Quantum free energy of two quartic wells joined by a spring at T = 1/2

With ħ and Boltzmann's constant 1, H = (p_x² + p_y²)/2 + V on the whole plane, and V = (1/2)(x − y)² + (1/4)x⁴ + 4y⁴. Bound F = −T ln Z, where Z = tr e^(−H/T).

Bounds are rounded outwards (lower ones down, upper ones up), and the gaps between them come from the printed numbers, unless stated otherwise.

Expanded, V = (1/4)x⁴ + 4y⁴ + (1/2)x² − xy + (1/2)y².

Take a Gaussian state centred at 0 with covariances [2/5, 1/30; 1/30, 1/6] in position and [7/9, −1/9; −1/9, 14/9] in momentum. By Wick, ⟨x⁴⟩ = 12/25, ⟨y⁴⟩ = 1/12, ⟨x²⟩ = 2/5, ⟨xy⟩ = 1/30 and ⟨y²⟩ = 1/6, so ⟨H⟩ = 7/6 + 3/25 + 1/3 + 1/5 − 1/30 + 1/12 = 187/100. The covariances' product has eigenvalues (n + ½)² = (76 − √53)/270, (76 + √53)/270, and those Bose occupations give the entropy S = Σ[(n + 1)ln(n + 1) − n ln n] ≈ 0.2459. Any state has ⟨H⟩ − TS ≥ F (Gibbs–Bogoliubov), so F ≤ 1.7471.

Oscillator states |n,m⟩ of frequencies 3/2 and 3 have ⟨H⟩ = (1/6)n² + (2/3)m² + (5/4)n + (7/3)m + 43/24, whose lowest values are 1.792, 3.208, 4.792, 4.958, 6.208, 7.042. By Peierls's inequality their Boltzmann factors sum to at most Z, so all those with n, m ≤ 17 together give F ≤ 1.7611.

From below, V = (3/4)x² − xy + (5/2)y² − 5/16 + P with P = (1/4)(x² − 1/2)² + 4(y² − 1/4)² ≥ 0. Dropping P lowers every level, and leaves a harmonic well with floor −5/16, Hessian [3/2, −1; −1, 5] and ω² = (13 − √65)/4, (13 + √65)/4. The floor plus Σ T ln(2 sinh(ω/2T)), about −0.3125 + 0.4982 + 1.1422, gives F ≥ 1.3279.

Golden–Thompson, tr e^(A+B) ≤ tr e^A e^B, puts F above its classical value: Z ≤ (T/2π) ∫e^(−V/T). The first factor is 0.07958, and interval arithmetic puts the integral at most 1.5248, so F ≥ 1.0545.

Jensen's inequality for paths about their centroid (Feynman–Hibbs) smears V with variance 1/(12T) = 1/6 into (1/4)x⁴ + 4y⁴ + (3/4)x² − xy + (9/2)y² + 25/48. The same formula then bounds Z from below, with an integral of at least 0.2626, so F ≤ 1.9341.

Another split, picked for its gap in a larger basis, is V = 2x² − xy + (13/2)y² − 9/2 + P with P = (1/4)(x² − 3)² + 4(y² − 3/4)². Now keep P, and let Π project on the harmonic well's states of few quanta. The levels of ΠHΠ bound F from above. Replacing P by the smaller PΠ(ΠPΠ)⁻¹ΠP (Bazley–Fox) bounds it from below, and changes only finitely many harmonic levels, so the rest sum exactly. Gaps are relative to the estimated mean energy above V's minimum, Δ ≈ 1.86.
quanta | states | F ≥ | F ≤ | gap/Δ | time
1 | 3 | 1.458 | 1.832 | 20% | <0.01 s
2 | 6 | 1.701 | 1.742 | 2.2% | <0.01 s
4 | 15 | 1.7196 | 1.7222 | 0.14% | 0.01 s
6 | 28 | 1.72029 | 1.72063 | 0.018% | 0.01 s
8 | 45 | 1.720361 | 1.720415 | 0.0029% | 0.02 s
12 | 91 | 1.7203754 | 1.7203765 | 5.9×10⁻⁵% | 0.05 s
With 15 states the first levels lie in [1.7550, 1.7559], [3.10, 3.13], [4.64, 4.71], [4.72, 4.77], [6.05, 6.12], [6.46, 6.69]. With the first split, 45 states would leave an unrounded gap of 0.071% of Δ.

These are the bounds on F over a range of temperatures, with each simple method's parameters chosen anew.
T | harmonic: F ≥ | classical: F ≥ | 91 states | Gaussian: F ≤ | Peierls: F ≤ | Hibbs: F ≤
1 | 0.904 | 0.973 | [1.425, 1.426] | 1.474 | 1.488 | 1.472
1/2 | 1.327 | 1.054 | [1.720, 1.721] | 1.748 | 1.762 | 1.935
1/4 | 1.387 | 0.815 | [1.754, 1.755] | 1.779 | 1.791 | 2.894
1/8 | 1.391 | 0.553 | [1.755, 1.756] | 1.779 | 1.792 | 7.142